One biased qubit and three modes with transverse and anisotropic coupling

With Pauli matrices X, Y, Z and untruncated oscillators a, b and c, in units of a's quantum,
H = 0.25X + Z + a†a + 2b†b + c†c + X(a + a†) + [(0.8X + 0.4iY)b† + h.c.] + [(0.4X − 0.2iY)c† + h.c.].
Bound the ground energy E from below, by sums of squares and by constraints on the ground state's moments.

Bounds are rounded outwards (lower ones down, upper ones up). Gaps and percentages come from the printed numbers, unless stated otherwise.

H is real. A Ritz state with up to 12 quanta gives E ≤ −1.9902585, which is S ≈ 0.959 below the uncoupled level at −1.031. Dropping the squares A†A with A = X + a, 2A†A with A = 0.4X + 0.2iY + b and A†A with A = 0.4X − 0.2iY + c leaves −1.6 + 0.25X + 1.16Z, so E ≥ −2.7867, a gap of 0.83 S.

Any other squares A†A may be dropped too, if what remains acts on the qubit alone. Letting A combine a, a†, b, b†, c, c† and qubit operators of the same symmetry gives −2.1500, closing 80% of that gap. Further terms in A, the best pair first, with the runners-up in brackets:
Za and Za†: −2.0607, 91% closed (in their place, the pair with Zb would reach about −2.0784 and that with Zc −2.1273).
iYa and iYa†: −2.0291, 95% closed (in their place, the pair with Zb would reach about −2.0401 and that with Xb −2.0512).
Zb and Zb†: −2.0181, 97% closed (in their place, the pair with Zc would reach about −2.0233 and that with iYc −2.0256).
iYb and iYb†: −2.0117, 97% closed (in their place, the pair with Xa would reach about −2.0127 and that with Zc −2.0168).

Pruned and rounded, such a certificate is H = R + Σ Qᵢⱼvᵢ†vⱼ, with Q positive semidefinite and given by its lower triangle:
v = (X, iY, b, b†, c, iYa, iYa†, Za, Za†),
Q = [0.655; −0.5, 1.072; 0.658, 0.16, 1.924; 0.142, −0.24, 0, 0.076; 0.4, −0.2, 0, 0, 1; 0.126, −0.277, −0.081, 0.081, 0, 0.093; −0.126, 0.277, 0.081, −0.081, 0, −0.092, 0.093; −0.176, 0.673, 0.113, −0.097, 0, −0.125, 0.125, 0.63; −0.176, 0.327, 0.097, −0.113, 0, −0.125, 0.125, 0.092, 0.184].
Expanding reproduces H's terms with oscillators, for example:
Xa: 0.673 + 0.327 = 1
Xb: 0.658 + 0.142 = 0.8
iYb: −0.16 − 0.24 = −0.4
Xc: 0.4
iYc: 0.2
a†a: 0.093 + 0.093 + 0.63 + 0.184 = 1
b†b: 1.924 + 0.076 = 2
c†c: 1
a: −0.277 + 0.277 = 0
iYa: 0.176 − 0.176 = 0
What remains is R = −2.08, so E ≥ −2.08. This short version closes 89% of the first gap.

Allowing every A that is linear in the oscillators is the same as minimizing ⟨H⟩ over moments of degree 2 with all ⟨A†A⟩ ≥ 0, and gives −2.0056. An eigenstate also has ⟨[H, O]⟩ = 0, which that optimum violates. Of the most violated cases, these four gain most, with shares from unrounded bounds:
[H, Xa] = −1 − Xa + 2iYa − 0.8(Zab − Zb†a) + 0.4(Zac − Zc†a) has the mean 0.062. Imposed alone, it closes 13% of what is left.
[H, Za] = −iY − 0.5iYa − Za − 2i(Ya² + Ya†a) + 0.8(Xab − Xb†a) − 1.6i(Yab + Yb†a) − 0.4(Xac − Xc†a) − 0.8i(Yac + Yc†a) has the mean 0.12. Imposed alone, it closes 12% of what is left.
[H, iYa] = −Z + 2Xa − iYa − 0.5Za − 2(Za² + Za†a) − 1.6(Zab + Zb†a) − 0.8(Zac + Zc†a) has the mean 0.14. Imposed alone, it closes 4.0% of what is left.
[H, Xb] = −0.8 + 0.4Z − 2Xb + 2iYb − 0.8(Zb² − Zb†b) + 0.4(Zbc − Zc†b) has the mean 0.040. Imposed alone, it closes 2.9% of what is left.
A ground state has ⟨O†[H, O]⟩ ≥ 0 as well, since O cannot lower its energy. The cases that limit the fourth moments are
O = a²: ⟨2Xa†²a + 2a†²a²⟩ ≤ 0.
O = ab: ⟨0.8Xa†b†a + 0.4iYa†b†a + Xa†b†b + 3a†b†ab⟩ ≤ 0.
O = ac: ⟨0.4Xa†c†a − 0.2iYa†c†a + Xa†c†c + 2a†c†ac⟩ ≤ 0.
O = b²: ⟨1.6Xb†²b + 0.8iYb†²b + 4b†²b²⟩ ≤ 0.
O = bc: ⟨0.4Xb†c†b − 0.2iYb†c†b + 0.8Xb†c†c + 0.4iYb†c†c + 3b†c†bc⟩ ≤ 0.
O = c²: ⟨0.8Xc†²c − 0.4iYc†²c + 2c†²c²⟩ ≤ 0.

In the table O runs over the products whose commutator fits the degree, and ⟨Oᵢ†[H, Oⱼ]⟩ is a positive matrix.
constraints | moments | lower bound | gap/S | time
degree 2: squares | 59 | −2.0056 | 0.016 | 20 ms
and [H, O] | 59 | −1.9935 | 0.0034 | 20 ms
and O†[H, O] | 59 | −1.9935 | 0.0034 | 30 ms
degree 4: squares alone | 429 | −2.0056 | 0.016 | 0.3 s
and O†[H, O] for O = a², ab, ac, b², bc, c² | 429 | −1.9923 | 0.0021 | 0.3 s
and [H, O] | 429 | −1.99068 | 4.4e-4 | 0.4 s
and O†[H, O] | 429 | −1.9902605 | 2.1e-6 | 1 s
Squares of degree 4 alone gain nothing, as their quartic terms cannot cancel. The solver's residuals are bounded with the ground state's ‖aᵏψ‖ ≤ 1, ‖bᵏψ‖ ≤ 0.6ᵏ and ‖cᵏψ‖ ≤ 0.6ᵏ, which follow from taking those powers for O. Maximizing ⟨H⟩ under the last row's constraints gives E ≤ −1.990172 with no trial state.

With ⟨H⟩ held below the Ritz bound, the sixth row encloses these moments of the equal mixture of ground states:
moment | first row's optimum (uncertified) | proved
⟨X⟩ | −0.692 | [−0.81, −0.79]
⟨Z⟩ | −0.439 | [−0.431, −0.426]
⟨Xa⟩ | −0.784 | [−0.781, −0.774]
⟨Xb⟩ | −0.367 | [−0.3592, −0.3584]
⟨iYb⟩ | 0.122 | [0.113, 0.115]
⟨Xc⟩ | −0.291 | [−0.294, −0.291]
⟨iYc⟩ | 0.010 | [0.0033, 0.0042]
⟨a²⟩ | 0.784 | [0.774, 0.781]
⟨a†a⟩ | 0.703 | [0.708, 0.719]